Torsional levels of propargyl isocyanate

Let φ be the C–C–N–C dihedral angle of propargyl isocyanate (SMILES C#CCN=C=O). In cm⁻¹, on 2π-periodic functions,

H = −(d/dφ)F(d/dφ) + V, F = 2.92 + 1.18 cos φ + 1.33 cos 2φ + 0.4 cos 3φ + 0.31 cos 4φ,
V = 197 − 210 cos φ − 9 cos 2φ + 19 cos 3φ + 3 cos 4φ.

V was fitted to MP2/def2-TZVP energies along a relaxed scan (rms error 1 cm⁻¹), and F to the inverse reduced moment of inertia; the rounded numbers define H. Let E₀ < E₁ < … be the levels whose states are even in φ. Bound the ground level E₀ and the spacings above it, and find what they prove about the shape of propargyl isocyanate. All claims are about this model, not about experiment.

Bounds, including derived ones, the tabulated min U and any figure marked "at least", are rounded outwards (lower ones down, upper ones up). Percentages come from the printed numbers.

Between 0° and 180°, V peaks at 180° (382.0). The well at 0° has V = 0.00 and V″ = 27.000, so its harmonic quantum is √(2·6.1400·27.000) = 18.21 and its harmonic ground level 9.11.

For any S(φ), Barta's inequality with exp S gives E₀ ≥ min U, where U = V − (FS′)′ − FS′². A cosine series S makes U a polynomial in cos φ, whose minimum is checked by Sturm's theorem.

S = 1.7 cos φ gives U ≈ 193.74 − 206.73 cos φ − 5.15 cos 2φ + 21.88 cos 3φ + 4.87 cos 4φ + 1.61 cos 5φ + 0.22 cos 6φ, with the minimum 6.69 at 23°.

S = 9.392 cos φ − 1.873 cos 2φ gives a U with the minima 11.666 at 0°, 11.669 at 34° and 53 at 101°.

S = 10.18 cos φ − 2.2202 cos 2φ + 0.0681 cos 3φ gives a U with the minima 11.740 at 0°, 11.740 at 33° and 11.751 at 111°.

cosines in S | best min U found | distance to the upper bound 12.258236, relative to the zero-point energy 12.3 | time
1 | 6.6 | 46% | 80 ms
2 | 11.66 | 4.9% | 100 ms
3 | 11.74 | 4.2% | 200 ms
4 | 12.196 | 0.51% | 200 ms
6 | 12.2547 | 0.029% | 400 ms
8 | 12.25765 | 0.0048% | 700 ms

Excited levels need another argument. Keep cos mφ for m ≤ M. Within the omitted waves H ≥ 1.89m², and only the first 4 of them couple back, so a finite matrix bounds every level from below. That floor passes E₁ only from m ≈ √(82.07/1.89) = 6.6. The upper ends are Ritz values, and the results after this table use M = 24. Rows that would repeat the one above are left out.

M | E₀ | E₁ | time
4 | [2, 13] | [12, 93] | 7 ms
8 | [12.250, 12.263] | [81.78, 82.14] | 8 ms
12 | [12.258211, 12.258258] | [82.0639, 82.0685] | 10 ms
16 | [12.258235, 12.258236] | [82.066811, 82.066838] | 10 ms
20 | [12.258235, 12.258236] | [82.066824, 82.066825] | 20 ms

In this table Barta's bound with 4 cosines is passed at M = 8. The lowest harmonic level, 9.11, is too low by at least 3.1.

With E₁ in [82.066824, 82.066825], the spacing E₁ − E₀ is 69.808 to 69.809. The same truncation works in the other sector, where the bounds are subtracted before rounding. Among sin mφ, the lowest level is 34.137 to 34.138 above E₀. E₀ is about 369.7 below the lowest peak, at 180°.

Gaps and ratios use the printed bounds unless stated. Intermediate decimals and uncertified values are each rounded from full precision, but the harmonic levels use the printed ones.